Casimir bounds for Fe₉ as a polyhedron of 5 triangles and 3 pentagons

All 9 sites are Fe³⁺ (s = 5/2). H = Σ J Sᵢ·Sⱼ over 15 bonds (model values, cm⁻¹):
J = 60 on 1–2, 1–3, 1–6, 2–3, 2–8, 3–4, 4–5, 4–9, 5–6, 5–7, 5–9, 6–7, 7–8, 7–9, 8–9
Bound E₀, the lowest of its 1.0×10⁷ energies, by splitting H into solvable pieces.

Bounds are rounded outwards (lower ones down, upper ones up). Gaps, the slack and its shares come from the printed numbers.

If H is a sum of pieces, E₀ is at least the sum of their lowest eigenvalues. S(A) sums the spins on the sites A, so S(A)² = Σ s(s+1) + 2Σ Sᵢ·Sⱼ. Two such spins of sizes a and b, coupled to c (written a ⊗ b → c), have S(A)·S(B) = [c(c+1) − a(a+1) − b(b+1)]/2. Images are under the 6 symmetries generated by (1 2)(5 9)(6 8) and (1 3)(4 6)(7 9).

Minimizing each bond, E₀ ≥ −15×60×(5/2)×(5/2 + 1) = −7875. That would need S₅·S(4,6,7,9) = −4×8.75 = −35, below its minimum −27.5.

A star is a site with some of its neighbours. A linear program shares the couplings among stars:
  30 S₅·S(4,6,7,9) ≥ −30×(5/2)×(10 + 1) = −825; likewise S₇·S(5,6,8,9) and S₉·S(4,5,7,8)
  30 S₁·S(2,3,6) ≥ −30×(5/2)×(15/2 + 1) = −637.5; likewise S₂·S(1,3,8) and S₃·S(1,2,4)
  30 S₄·S(3,5,9) ≥ −30×(5/2)×(15/2 + 1) = −637.5; likewise S₆·S(1,5,7) and S₈·S(2,7,9)
Pairs in several pieces get their full J: 2×30 = 60 on 1–2, 1–6, 4–5, 5–7 (and pairs equivalent by symmetry). So E₀ ≥ −3×825 − 3×637.5 − 3×637.5 = −6300. No weights do better: ⟨Sᵢ·Sⱼ⟩ = −7.5 on 1–2, 1–3, 2–3, 4–5, 4–9, 5–6, 6–7, 7–8, 8–9; −6.25 on 1–6, 2–8, 3–4, 5–7, 5–9, 7–9 obeys all such inequalities at this energy. But it makes S(1,2,3)² = 26.25 + 2×(−3×7.5) = −18.75, below its minimum 0.75.

Adding triangles:
  30 S(1,2,3)² ≥ 30×(1/2)×(3/2) = 22.5
  30 S(4,5,9)² ≥ 30×(1/2)×(3/2) = 22.5; likewise S(5,6,7)² and S(7,8,9)²
  60 S₁·S₆ ≥ −60×(5/2)×(5/2 + 1) = −525; likewise S₂·S₈ and S₃·S₄
Subtract the squares' s(s+1) terms, 360×8.75 = 3150. So E₀ ≥ 22.5 + 3×22.5 − 3×525 − 3150 = −4635. Bicliques such as S(4,7)·S(5,9) gain nothing.

S(A)², S(B)² and S(A)·S(B) commute, so mixed pieces are solvable too, bonded or not:
  6.4 S₄·S(1,2,3,5…9) + 3.3 S(1,2,3,5…9)² is least at 5/2 ⊗ 2 → 1/2: 6.4×(−7) + 3.3×6 = −25 [3 images]
  −10.2 S₁·S(4,5,7,8,9) + 5.1 S(4,5,7,8,9)² is least at 5/2 ⊗ 5/2 → 5: −10.2×6.25 + 5.1×8.75 = −19.125 [3 images]
  −24.8 S₄·S(1,2,6,7,8) + 8.1 S(1,2,6,7,8)² is least at 5/2 ⊗ 7/2 → 6: −24.8×8.75 + 8.1×15.75 = −89.425 [3 images]
  −8.8 S₁·S(4,5,7,8) + 1.9 S(4,5,7,8)² is least at 5/2 ⊗ 5 → 15/2: −8.8×12.5 + 1.9×30 = −53 [3 images]
  −9.6 S₅·S(1,2,3,8) + 4 S(1,2,3,8)² is least at 5/2 ⊗ 3 → 11/2: −9.6×7.5 + 4×12 = −24 [3 images]
  −7.4 S₁·S(5,7) + 2.9 S(5,7)² is least at 5/2 ⊗ 3 → 11/2: −7.4×7.5 + 2.9×12 = −20.7 [3 images]
  −13.2 S₄·S₇ ≥ −13.2×(5/2)×(5/2) = −82.5; likewise S₅·S₈ and S₆·S₉
Pairs in several pieces get their full J: 16.2 + 3×8 + 3×6.6 = 60 on 1–2; 16.2 + 8 + 2×6.6 + 6.4 − 8.8 − 10.2 − 24.8 = 0 on 1–4; 16.2 + 3×6.6 − 7.4 − 8.8 − 9.6 − 10.2 = 0 on 1–5; 2×16.2 + 8 + 2×6.6 + 6.4 = 60 on 1–6; 3×6.6 − 9.6 − 10.2 = 0 on 1–9; 16.2 + 2×10.2 + 2×6.6 + 6.4 + 3.8 = 60 on 4–5; 16.2 + 10.2 + 6.6 + 2×6.4 + 3.8 − 2×24.8 = 0 on 4–6; 2×10.2 + 2×6.6 + 6.4 + 2×3.8 − 9.6 − 13.2 − 24.8 = 0 on 4–7; 3×10.2 + 3×6.6 + 5.8 + 3.8 = 60 on 5–7 (and pairs equivalent by symmetry). Subtract the squares' s(s+1) terms, 365.4×8.75 = 3197.25. So E₀ ≥ −3×25 − 3×19.125 − 3×89.425 − 3×53 − 3×24 − 3×20.7 − 3×82.5 − 3197.25 = −4138.5.

Any state's mean energy bounds E₀ from above. A collinear state with 2, 4, 6, 7 down frustrates 1–3, 5–9, 6–7, 8–9 and gives −11×375 + 4×375 = −2625. In a coupled state Sᵢ acts as gᵢS(A) (projection theorem), with g = 1 at first. Joining A to B adds the energy K times the product S(A)·S(B), where K = Σ J gᵢgⱼ over the bonds between them:
  Align S(4,7) to 5: g = 1/2.
  Align S(5,8) to 5: g = 1/2.
  Align S(6,9) to 5: g = 1/2.
  S₂ with S(5,8), 5/2 ⊗ 5 → 5/2: product (8.75 − 8.75 − 30)/2 = −15, K = 60×(1/2) = 30, energy −450; g scales by (8.75 − 15)/8.75 = −5/7 and 12/7.
  S₃ with S(4,7), 5/2 ⊗ 5 → 5/2: product (8.75 − 8.75 − 30)/2 = −15, K = 60×(1/2) = 30, energy −450; g scales by (8.75 − 15)/8.75 = −5/7 and 12/7.
  S(2,5,8) with S(3,4,7), 5/2 ⊗ 5/2 → 3: product (12 − 8.75 − 8.75)/2 = −2.75, K = 60×(−5/7)×(−5/7) + 3×60×(6/7)×(6/7) = 1140/7, energy −3135/7; g scales by 1/2 and 1/2.
  S₁ with S(2,3,4,5,7,8), 5/2 ⊗ 3 → 11/2: product (35.75 − 8.75 − 12)/2 = 7.5, K = 2×60×(−5/14) = −300/7, energy −2250/7; g scales by (8.75 + 7.5)/35.75 = 5/11 and 6/11.
  S(1…5,7,8) with S(6,9), 11/2 ⊗ 5 → 1/2: product (0.75 − 35.75 − 30)/2 = −32.5, K = 60×(5/11)×(1/2) + 6×60×(18/77)×(1/2) = 390/7, energy −12675/7.
So E₀ ≤ −2×450 − 3135/7 − 2250/7 − 12675/7 = −3480, with S = 1/2.

method | certified E₀ | relative gap to −3944.3
15 bonds | ≥ −7875.0 | 99.7%
+ 57 stars | ≥ −6300.0 | 60%
+ 5 triangles | ≥ −4635.0 | 18%
+ 3 bicliques | ≥ −4635.0 | 18%
21 pieces as above | ≥ −4138.5 | 4.9%
best mixed pieces found (0.1 s) | ≥ −4119.2 | 4.4%
SDP, ⟨O†O⟩ ≥ 0 for O linear in the spins (9 moments, <0.1 s) | ≥ −4725.1 | 20%
SDP, O quadratic (138 moments, <0.1 s) | ≥ −4019.7 | 1.9%
collinear | ≤ −2625.0 | 33%
coupled | ≤ −3480.0 | 12%
matrix-product state (80 multiplets kept, S = 1/2, 2 s) | ≤ −3944.3 | 0

Uncertified ⟨Sᵢ·Sⱼ⟩, averaged over images, in the matrix-product state (coupled state in brackets): −3.62 (−2.25) on 1–2, −7.31 (−7.46) on 1–6, −3.70 (−3.21) on 4–5, −3.58 (−3.21) on 5–7. The last split's slack, −3944.3 + 4138.5 = 194.2, divides among its pieces by how far their means in that state (from unrounded correlations) exceed their minima:
piece | mean | minimum | share with images
−24.8 S₄·S(1,2,6,7,8) + 8.1 S(1,2,6,7,8)² | −65.7 | −89.425 | 37%
−10.2 S₁·S(4,5,7,8,9) + 5.1 S(4,5,7,8,9)² | −7.4 | −19.125 | 18%
−9.6 S₅·S(1,2,3,8) + 4 S(1,2,3,8)² | −15.6 | −24 | 13%
−8.8 S₁·S(4,5,7,8) + 1.9 S(4,5,7,8)² | −45.0 | −53 | 12%
−7.4 S₁·S(5,7) + 2.9 S(5,7)² | −14.0 | −20.7 | 10%
−13.2 S₄·S₇ | −76.6 | −82.5 | 9%
6.4 S₄·S(1,2,3,5…9) + 3.3 S(1,2,3,5…9)² | −24.67 | −25 | 1%